BHe⁶⁺ at a bond length of 0.8, lowest π state: a two-sided bound from Temple's inequality, and the terms that raise the lower bound

An electron moves around two fixed nuclei on the z axis: A, of charge 5, at z = −0.4, and B, of charge 2, at z = 0.4. The boron nucleus is A, not B. The electron's distances are a from A and b from B. E is the lowest level with angular momentum 1 about the z axis. In atomic units, without the constant Coulomb energy between A and B,
  H = −∇²/2 + V, with V = −5/a − 2/b.
The task is to bound E from both sides, without a basis set. Proved bounds are rounded outwards at each step, starting from unrounded values. The window and the final percentages come from the printed energies, and a number after “at most” is rounded up.

The configurations are |a − b| ≤ 0.8 ≤ a + b. Let c = (a² + b² − 0.64)/(2ab), the cosine of the angle between the directions to A and B. The lowest state is unique and has no nodes beyond those that its symmetry forces, so it is χ times a function of a and b, where χ = x + iy. As ∇²χ = 0, ∇²(χf) = χΔf, where Δf = ∇²f + 2∇χ·∇f/χ. Then
  |∇a|² = 1, |∇b|² = 1, ∇a·∇b = c, Δa = 4/a, Δb = 4/b.

Let E₁ be the next level among states of this form, or the start of their continuum if there is none. On these states (H − E)(H − E₁) ≥ 0, as no level lies between. For a trial state with mean ⟨H⟩ < E₁ and variance σ² = ⟨H²⟩ − ⟨H⟩², that gives
  ⟨H⟩ − σ²/(E₁ − ⟨H⟩) ≤ E ≤ ⟨H⟩ (Temple's inequality).
E₁ may be replaced by a proved lower bound that is still above ⟨H⟩, but not by a variational estimate, which is too high. So first bound E₁ from below.

Give the nuclei shares κ₁ and κ₂ of the kinetic energy, with κ₁ + κ₂ = 1. The two parts are hydrogen-like, with levels −25/(2κ₁n²) and −2/(κ₂n²) for n ≥ 2. At the best split, these add up to −(5/n₁ + 2/n₂)²/2. By Weyl's inequality, n₁ = n₂ = 2 bounds the lowest level, and n₁ = 3, n₂ = 2 the second. This proves E₁ ≥ −32/9 ≥ −3.56.

That argument ignores how much the two nuclei's lowest orbitals overlap. The Birman–Schwinger principle uses it. Let T = (k² − ∇²)/2. The eigenvalues of T⁻¹(1/a) are 1/(kn) for n ≥ 2, and the largest belongs to the Sturmian χ exp(−ka). So in the inner product ⟨f|T|g⟩,
  kT⁻¹(5/a + 2/b) ≤ 7/3 + (5Π₁ + 2Π₂)/6,
where Π₁ and Π₂ project on the two nuclei's Sturmians. Their overlap is O = (1 + w + w²/3) exp(−w), with w = 0.8k, so the second largest eigenvalue of 5Π₁ + 2Π₂ is Λ = 3.5 − √(2.25 + 10O²). At most one level lies below −k²/2 if 7/3 + Λ/6 ≤ k. Iterate, working from unrounded values and rounding k up:
  k | O | Λ | 7/3 + Λ/6
  2.67 | 0.5501 | 1.2030 | 2.5338
  2.54 | 0.5778 | 1.1360 | 2.5227
  2.53 | 0.5800 | 1.1307 | 2.5218
The condition holds at k = 2.53, which proves E₁ ≥ −3.21.

The better of these is E₁ ≥ −3.21. Now take ψ = χP exp(−S). For any function g,
  H(χg exp(−S)) = χ(Wg + ∇S·∇g − Δg/2) exp(−S), with W = V + ΔS/2 − |∇S|²/2.
The variance is the mean square of Hψ/ψ − ⟨H⟩, the deviation of the local energy. Each round shows how much of it lies in a few regions, but chooses its term by scanning a fixed list of 15 terms for P and 3 for S, with S limited to three terms in all. A constant in a denominator is tried at two values, and the better is used. Terms are ranked by the lower bound that they give. The best term, one of the next four, the one with the lowest ⟨H⟩ and a few drawn at random are shortlisted and optimized more thoroughly, and the best of them is kept. A large variational calculation, which is no part of the proof, is done first to set the regions and the constants, to measure gains and to judge when to stop.
The tables below are only computed. Those of the shortlists use unrounded values, and leave out near-ties with the best. For each state that is kept, P is optimized again after S is rounded, and ⟨H⟩ and σ² are enclosed by quadrature with rigorous error bounds.

Start with S = 2.4a + 0.57b and P = 1. The local energy is
  W = −0.2/a − 0.86/b − 3.04245 − 1.368c,
so its mean and variance follow from those of its terms, which are shown rounded:
  term | mean | covariances with the terms so far
  1/a | 1.37912 | 0.58414
  1/b | 1.03918 | 0.10410, 0.19859
  c | 0.62848 | −0.13119, −0.10086, 0.087305
Then ⟨H⟩ ≈ −5.07173 and σ² ≤ 0.0604. Temple's correction is at most 0.0604/1.86 ≤ 0.0325, which proves −5.1043 ≤ E ≤ −5.0717.

Round 1. Of four regions, which may overlap, those with the most variance are:
  region | probability | share of σ² | mean deviation there
  a < 0.4 | 7% | 19% | −0.05
  b < 0.5 | 3% | 49% | −0.56
  c < 0.1 | 7% | 24% | 0.16
With S = αa + βb, some shortlisted terms for P have these values of ∇S·∇g − Δg/2:
  g = 1/(0.5 + b)²: 4/(b(0.5 + b)³) − 2β/(0.5 + b)³ − 2αc/(0.5 + b)³ − 3/(0.5 + b)⁴
  g = 1/(0.5 + a): 2/(a(0.5 + a)²) − α/(0.5 + a)² − βc/(0.5 + a)² − 1/(0.5 + a)³
  g = (a + b)³: −6(a + b)²/a − 6(a + b)²/b − 6(1 + c)(a + b) + 3α(1 + c)(a + b)² + 3β(1 + c)(a + b)²
With all the parameters optimized again for each shortlisted term:
  term | its coefficient | ⟨H⟩ | σ² | lower bound
  1/(0.5 + b)² in P | 0.066 | −5.067784 | 0.0566 | −5.0983
  (a − b)² in S | −0.17 | −5.076769 | 0.00841 | −5.08128
  1/(0.5 + a) in P | 0.035 | −5.071658 | 0.0593 | −5.1035
  (a + b)³ in P | −0.0015 | −5.073014 | 0.0568 | −5.1035
  (a − b)⁴ in S | −0.14 | −5.074959 | 0.0347 | −5.0935
Keep (a − b)² in S. Rounded, S = 2.29a + 0.69b − 0.17(a − b)² and P = 1.
Then ⟨H⟩ ≈ −5.076968 and σ² ≤ 0.00809. Temple's correction is at most 0.00809/1.86 ≤ 0.00435, which proves −5.08132 ≤ E ≤ −5.07696.

Round 2. Of four regions, which may overlap, those with the most variance are:
  region | probability | share of σ² | mean deviation there
  b < 0.5 | 4% | 15% | 0.03
  a > 1.5 | 7% | 27% | 0.16
  c < 0.1 | 7% | 18% | 0.09
With S = αa + βb + γ(a − b)², some shortlisted terms for P have these values of ∇S·∇g − Δg/2:
  g = (a + b)²: −4(a + b)/a − 4(a + b)/b − 2(1 + c) + 2α(1 + c)(a + b) + 2β(1 + c)(a + b)
  g = 1/(a + b): 2/(a(a + b)²) + 2/(b(a + b)²) − α(1 + c)/(a + b)² − β(1 + c)/(a + b)² − 2(1 + c)/(a + b)³
  g = a: −2/a + α + 2γ(1 − c)(a − b) + βc
  g = ab: −2a/b − 2b/a − c + αb + βa + 2γa(a − b)(c − 1) + 2γb(1 − c)(a − b) + αac + βbc
  g = (a − b)³: −6(a − b)²/a + 6(a − b)²/b + 6(a − b)(c − 1) + 3α(1 − c)(a − b)² + 3β(a − b)²(c − 1) + 12γ(1 − c)(a − b)³
With all the parameters optimized again for each shortlisted term:
  term | its coefficient | ⟨H⟩ | σ² | lower bound
  (a + b)² in P | −0.014 | −5.078310 | 0.00257 | −5.07969
  1/(a + b) in P | −0.057 | −5.078350 | 0.00188 | −5.07936
  a in P | 0.46 | −5.077977 | 0.00319 | −5.07969
  b(a − b)² in P | −0.035 | −5.076685 | 0.00810 | −5.08102
  ab in P | −0.057 | −5.078311 | 0.00257 | −5.07969
  (a − b)³ in P | 0.034 | −5.076817 | 0.00736 | −5.08076
Keep 1/(a + b) in P. Rounded, S = 2.327a + 0.72b − 0.174(a − b)² and P = 1 − 0.056/(a + b).
Then ⟨H⟩ ≈ −5.078318 and σ² ≤ 0.00196. Temple's correction is at most 0.00196/1.86 ≤ 0.00106, which proves −5.07938 ≤ E ≤ −5.07831.

Round 3. Of four regions, which may overlap, those with the most variance are:
  region | probability | share of σ² | mean deviation there
  b < 0.5 | 4% | 25% | within ±0.005
  a > 1.5 | 7% | 23% | 0.071
  c < 0.1 | 7% | 20% | 0.006
With S = αa + βb + γ(a − b)², some shortlisted terms for P have these values of ∇S·∇g − Δg/2:
  g = 1/(0.5 + b)²: 4/(b(0.5 + b)³) − 2β/(0.5 + b)³ + 4γ(1 − c)(a − b)/(0.5 + b)³ − 2αc/(0.5 + b)³ − 3/(0.5 + b)⁴
With all the parameters optimized again for each shortlisted term:
  term | its coefficient | ⟨H⟩ | σ² | lower bound
  (a − b)³ in P | 0.031 | −5.0783937 | 8.43×10⁻⁴ | −5.078845
  (a + b)² in P | −0.0081 | −5.0785271 | 0.00118 | −5.079158
  ab in P | −0.032 | −5.0785270 | 0.00118 | −5.079158
  a in P | −0.18 | −5.0784884 | 0.00137 | −5.079223
  1/(0.5 + b)² in P | 0.0066 | −5.0783409 | 0.00180 | −5.079302
Keep (a − b)³ in P, although (a + b)² in P gives a lower ⟨H⟩. Rounded, S = 2.34a + 0.71b − 0.188(a − b)² and P = 1 − 0.057/(a + b) + 0.03(a − b)³.
Then ⟨H⟩ ≈ −5.0783949 and σ² ≤ 8.52×10⁻⁴. Temple's correction is at most 8.52×10⁻⁴/1.86 ≤ 4.59×10⁻⁴, which proves −5.078854 ≤ E ≤ −5.078394.

Round 4. Of four regions, which may overlap, those with the most variance are:
  region | probability | share of σ² | mean deviation there
  a < 0.4 | 7% | 13% | 0.013
  a > 1.5 | 7% | 45% | 0.067
  c < 0.1 | 7% | 12% | 0.001
With S = αa + βb + γ(a − b)², some shortlisted terms for P have these values of ∇S·∇g − Δg/2:
  g = 1/(2 + a): 2/(a(2 + a)²) − α/(2 + a)² + 2γ(a − b)(c − 1)/(2 + a)² − βc/(2 + a)² − 1/(2 + a)³
  g = a²: −5 + 2αa + 4γa(1 − c)(a − b) + 2βac
  g = b²: −5 + 2βb + 4γb(a − b)(c − 1) + 2αbc
With all the parameters optimized again for each shortlisted term:
  term | its coefficient | ⟨H⟩ | σ² | lower bound
  ab in P | −0.032 | −5.0785780 | 1.17×10⁻⁴ | −5.078640
  1/(2 + a) in P | −0.21 | −5.0784246 | 7.09×10⁻⁴ | −5.078804
  a² in P | −0.024 | −5.0784629 | 4.62×10⁻⁴ | −5.078710
  b² in P | −0.023 | −5.0784672 | 4.39×10⁻⁴ | −5.078702
Keep ab in P. Rounded, S = 2.305a + 0.678b − 0.179(a − b)² and P = 1 − 0.04/(a + b) + 0.032(a − b)³ − 0.032ab.
Then ⟨H⟩ ≈ −5.07857954 and σ² ≤ 1.17×10⁻⁴. Temple's correction is at most 1.17×10⁻⁴/1.86 ≤ 6.30×10⁻⁵, which proves −5.0786426 ≤ E ≤ −5.0785795.

Round 5. Of four regions, which may overlap, those with the most variance are:
  region | probability | share of σ² | mean deviation there
  a < 0.4 | 7% | 20% | 0.003
  a > 1.5 | 7% | 44% | −0.005
  c < 0.1 | 7% | 22% | 0.002
With S = αa + βb + γ(a − b)², some shortlisted terms for P have these values of ∇S·∇g − Δg/2:
  g = 1/(2 + b)²: 4/(b(2 + b)³) − 2β/(2 + b)³ + 4γ(1 − c)(a − b)/(2 + b)³ − 2αc/(2 + b)³ − 3/(2 + b)⁴
  g = (a + b)³: −6(a + b)²/a − 6(a + b)²/b − 6(1 + c)(a + b) + 3α(1 + c)(a + b)² + 3β(1 + c)(a + b)²
  g = b: −2/b + β + 2γ(a − b)(c − 1) + αc
With all the parameters optimized again for each shortlisted term:
  term | its coefficient | ⟨H⟩ | σ² | lower bound
  a in P | 0.088 | −5.07858024 | 1.01×10⁻⁴ | −5.0786341
  1/(2 + b)² in P | −0.078 | −5.07857714 | 1.13×10⁻⁴ | −5.0786377
  (a + b)³ in P | 0.0018 | −5.07859384 | 2.13×10⁻⁵ | −5.0786053
  b in P | 0.12 | −5.07858084 | 8.71×10⁻⁵ | −5.0786275
Keep (a + b)³ in P. Rounded, S = 2.274a + 0.648b − 0.167(a − b)² and P = 1 − 0.028/(a + b) + 0.032(a − b)³ − 0.079ab + 0.0018(a + b)³.
Then ⟨H⟩ ≈ −5.07859336 and σ² ≤ 2.27×10⁻⁵. Temple's correction is at most 2.27×10⁻⁵/1.86 ≤ 1.23×10⁻⁵, which proves −5.0786057 ≤ E ≤ −5.0785933.
The last table's best bound is within the search's tolerance of the large calculation's E, so stop here.

The window is 1.2×10⁻⁵ wide, at most 2.5×10⁻⁶ of the binding energy below the continuum for this symmetry at 0. The large variational calculation gives E ≈ −5.0785963 and E₁ ≤ −2.75 (computed). So 76% of the window lies below E, and a better bound on E₁ could cut Temple's correction by at most 20%.